Delsarte–Yudin bounds for 21 axes on ℝP² with the flat-topped repulsion exp(−(r/0.5)⁸)

N = 21 undirected axes in ℝ³ act as classical particles. Two at an angle θ have the distance r = sin θ. The energy E sums exp(−(r/0.5)⁸) over all 210 pairs, and E₀ is its minimum. Particles may coincide.

Bounds are rounded outwards (lower ones down, upper ones up). Gaps and the slack on the trial come from the printed bounds, and shares of the slack are rounded so that they add up.

Write exp(−(r/0.5)⁸) as f(t), with t = cos²θ. The zonal polynomials of ℝP² are P₁ = (3t − 1)/2, P₂ = (35t² − 30t + 3)/8, P₃ = (231t³ − 315t² + 105t − 5)/16, P₄ = (6435t⁴ − 12012t³ + 6930t² − 1260t + 35)/128, P₅ = (46189t⁵ − 109395t⁴ + 90090t³ − 30030t² + 3465t − 63)/256, … By the addition theorem, each structure factor S_k = 1 + (2/21) Σ_pairs P_k(t) is a sum of squares. For h = Σ c_k P_k,
E = 220.5 c₀ − 10.5 h(1) + Σ_pairs (f − h) + 10.5 Σ_(k≥1) c_k S_k,
so E₀ ≥ 220.5 c₀ − 10.5 h(1) if h ≤ f and c₁, c₂, … ≥ 0. Numerically f = 0.121 + 0.492 P₁ + 0.511 P₂ + 0.214 P₃ − 0.121 P₄ − 0.245 P₅ − 0.133 P₆ + … The negative P₄ term rules out h = f.

Linear programs find h, and interval arithmetic proves h ≤ f. The dual optimum (uncertified) gives a particle w partners at each contact point t, and its first negative S_k shows the least degree worth trying next. Up to degree 1 nothing beats h = 0 noticeably.
degree | t (w) with w ≥ 0.01 | f(t) | lower bound | next S_k ≤ −0.002 (k ≤ 30) | seconds
2 | 0 (8.8), 0.533 (11.3) | <10⁻¹², 5×10⁻⁶ | 0.0006 | S₃ = −4.2 | 0.06
3 | 0.097 (12.6), 0.645 (7.4) | <10⁻¹², 0.017 | 1.36 | S₄ = −2.5 | 0.07
4 | 0 (4.2), 0.169 (8.9), 0.638 (6.7), 1 (0.21) | <10⁻¹², <10⁻¹², 0.012, 1 | 3.11 | S₇ = −2.8 | 0.06
7 | 0.032 (6.6), 0.205 (6.6), 0.638 (6.6), 1 (0.23) | <10⁻¹², <10⁻¹², 0.012, 1 | 3.23 | S₈ = −1.4 | 0.07
9 | 0 (2.4), 0.089 (7.3), 0.263 (3.6), 0.636 (6.6), 1 (0.24) | <10⁻¹², <10⁻¹², <10⁻¹², 0.011, 1 | 3.31 | S₁₁ = −0.31 | 0.07
12 | 0.002 (2.6), 0.092 (7.2), 0.266 (3.5), 0.636 (6.5), 1 (0.24) | <10⁻¹², <10⁻¹², <10⁻¹², 0.011, 1 | 3.31 | S₂₆ = −0.30 | 0.08
26 | 0 (1.3), …, 0.223 (0.05), 0.266 (3.4), 0.636 (6.5), 1 (0.24) | <10⁻¹², …, <10⁻¹², <10⁻¹², 0.011, 1 | 3.31 | – | 0.1

The best of 300 descents puts the particles on 16 sites, to within r = 0.02: 5 sites holding 2 and 11 sites holding 1. Between sites t runs from 0.005 to 0.647. Its S_k start 0.14, 0.15, 0.17, 0.22, 5.3, 0.66. Its verified energy gives 3.31 ≤ E₀ ≤ 5.37. Relative to the upper bound, the gap is 100% at degree 2, 75% at 3, 42% at 4, 40% at 7, 38% at 9, 38% at 12 and 38% at 26.

A short certificate is exactly
h = 0.0609 + 0.277 P₁ + 0.349 P₂ + 0.238 P₃ + 0.075 P₄,
with h ≤ f proved on 14 subintervals. It has h(1) = 0.9999 against f(1) = 1, so E₀ ≥ 2.92. Its slack on the trial is 2.45. From unrounded values, the S_k supply 63.9% of that, including S₁ (16.4%), S₂ (23.0%), S₃ (17.5%) and S₄ (7.0%). The table shares out the rest, assigning the trial's pairs to the nearest local minimum of f − h.
t | P₁, P₂, P₃, P₄ | f | h | pairs | share of slack
0 | −0.5, 0.375, −0.313, 0.273 | <10⁻¹² | −0.0006 | 59 | 4.9%
0.168 | −0.248, −0.132, 0.303, −0.257 | <10⁻¹² | −0.0009 | 67 | 4.4%
0.638 | 0.457, −0.237, −0.39, −0.01 | 0.0123 | 0.0113 | 79 | 26.8%
1 | 1, 1, 1, 1 | 1.0000 | 0.9999 | 5 | under 0.1%

The same h gives E₀ ≥ 0.03045N² − 0.49995N for every N.
N | lower | trial's sites × occupancy | upper
19 | 1.49 | 3×2 + 13×1 | 3.33
20 | 2.18 | 4×2 + 12×1 | 4.35
21 | 2.92 | 5×2 + 11×1 | 5.37
22 | 3.73 | 6×2 + 10×1 | 6.39
23 | 4.60 | 7×2 + 9×1 | 7.44

Must particles come close? If all pairs have r ≥ r₀, h ≤ f is only needed there, and degree 30 gives E ≥ 4.20 for r₀ = 0.2, E ≥ 5.27 for r₀ = 0.3 and E ≥ 6.22 for r₀ = 0.4. The last exceeds the upper bound, so every ground state has a pair with r < 0.4.